Nine particles with springs and Coulomb repulsion: the lowest level of each permutation symmetry

Nine particles of equal mass move in the three-dimensional continuum at zero total momentum, with H = Σpᵢ²/2m + Σv(rᵢⱼ) over 36 pairs and v(r) = r² + 3/r. Units are ħ = m = 1. Functions of their positions are sorted by Young diagrams, from the symmetric [9] to the antisymmetric [1,1,1,1,1,1,1,1,1]. Bound the bottom E of the spectrum for each diagram with at most four rows. Which orderings follow?

Bounds are rounded outwards (lower ones down, upper ones up). Gaps come from the printed numbers.

Pairs. At zero total momentum H is the sum over pairs of ap² + v with a = 2/9 (Hall–Post), so an even pair is above that operator's lowest even level, and an odd pair above its lowest odd one. These are at least 4.784 and 5.123. On average, even pairs outnumber odd ones by the diagram's content, Σ(column − row).
Stars. H is also half the sum, over each choice of a central particle, of the others moving independently around it in ap² + v with a = 1/8 (Lévy-Leblond). They must fill its levels as if each column of the diagram were one kind of fermion. Let Fₙ be the sum of the lowest n states; labels such as 1p count the levels within a partial wave. A column of length n then contributes [(9 − n)Fₙ + nFₙ₋₁]/2. The lowest states are at or above 4.563 (1s) and 4.758 (1p ×3).
diagram | content | even, odd pairs | pairs: E ≥
[9] | 36 | 36, 0 | 172.2
[8,1] | 27 | 31.5, 4.5 | 173.7
[7,2] | 20 | 28, 8 | 174.9
[7,1,1] | 18 | 27, 9 | 175.2
[6,3] | 15 | 25.5, 10.5 | 175.7
[6,2,1] | 12 | 24, 12 | 176.2
[6,1,1,1] | 9 | 22.5, 13.5 | 176.8
[5,4] | 12 | 24, 12 | 176.2
[5,3,1] | 8 | 22, 14 | 176.9
[5,2,2] | 6 | 21, 15 | 177.3
[5,2,1,1] | 4 | 20, 16 | 177.6
[4,4,1] | 6 | 21, 15 | 177.3
[4,3,2] | 3 | 19.5, 16.5 | 177.8
[4,3,1,1] | 1 | 18.5, 17.5 | 178.1
[4,2,2,1] | −1 | 17.5, 18.5 | 178.4
[3,3,3] | 0 | 18, 18 | 178.3
[3,3,2,1] | −3 | 16.5, 19.5 | 178.8
[3,2,2,2] | −6 | 15, 21 | 179.3
Stars beat pairs for none of these; for [3,2,2,2] they give 5 F₄ + 4 F₃ + 4 F₁ ≥ 168.7.

Upper bounds come from one determinant for each column, a product that has exactly that symmetry because the columns fill nested sets of oscillator orbitals, the lowest being exp(−r²/2s), filled in the order x, y, z, xx, xy, xz, yy, …. With Q quanta, their internal kinetic energy is (Q + 12)/2s, and their potential energy is a sum of Talmi integrals Iₖ, the means of v in the densities r²ᵏ exp(−r²/2s). As v is convex in r², any tangent α + λr² lies below it, and that solvable problem bounds E from the same side (envelope theory). The gap to the best lower bound is relative to the trial state's kinetic energy.
diagram | Q | ⟨V⟩ | s | E ≤ | envelope: E ≥ | gap
[9] | 0 | 36I₀ | 0.605 | 186.1 | 154.1 | 140%
[8,1] | 1 | (63/2)I₀ + (9/2)I₁ | 0.567 | 187.5 | 156.1 | 120%
[7,2] | 2 | (111/4)I₀ + (15/2)I₁ + (3/4)I₂ | 0.535 | 189.0 | 158.2 | 108%
[7,1,1] | 2 | 27I₀ + 9I₁ | 0.533 | 188.5 | 158.2 | 101%
[6,3] | 3 | (99/4)I₀ + 9I₁ + (9/4)I₂ | 0.507 | 190.7 | 160.5 | 101%
[6,2,1] | 3 | (47/2)I₀ + (23/2)I₁ + I₂ | 0.505 | 189.9 | 160.5 | 92%
[6,1,1,1] | 3 | (45/2)I₀ + (27/2)I₁ | 0.504 | 189.2 | 160.5 | 83%
[5,4] | 4 | (45/2)I₀ + 9I₁ + (9/2)I₂ | 0.484 | 192.6 | 162.8 | 99%
[5,3,1] | 4 | (83/4)I₀ + (25/2)I₁ + (11/4)I₂ | 0.481 | 191.4 | 162.8 | 87%
[5,2,2] | 4 | 20I₀ + 14I₁ + 2I₂ | 0.48 | 190.9 | 162.8 | 82%
[5,2,1,1] | 4 | (77/4)I₀ + (31/2)I₁ + (5/4)I₂ | 0.479 | 190.3 | 162.8 | 76%
[4,4,1] | 5 | (75/4)I₀ + 12I₁ + (21/4)I₂ | 0.461 | 193.2 | 165.2 | 86%
[4,3,2] | 5 | (35/2)I₀ + (29/2)I₁ + 4I₂ | 0.459 | 192.3 | 165.2 | 78%
[4,3,1,1] | 5 | (67/4)I₀ + 16I₁ + (13/4)I₂ | 0.458 | 191.8 | 165.2 | 74%
[4,2,2,1] | 5 | 16I₀ + (35/2)I₁ + (5/2)I₂ | 0.457 | 191.3 | 165.2 | 69%
[3,3,3] | 6 | 15I₀ + 15I₁ + 6I₂ | 0.44 | 193.5 | 167.7 | 74%
[3,3,2,1] | 6 | (55/4)I₀ + (35/2)I₁ + (19/4)I₂ | 0.439 | 192.6 | 167.7 | 67%
[3,2,2,2] | 6 | (51/4)I₀ + (39/2)I₁ + (15/4)I₂ | 0.437 | 191.9 | 167.7 | 61%

What follows. The bounds order 0 of the 153 pairs of diagrams.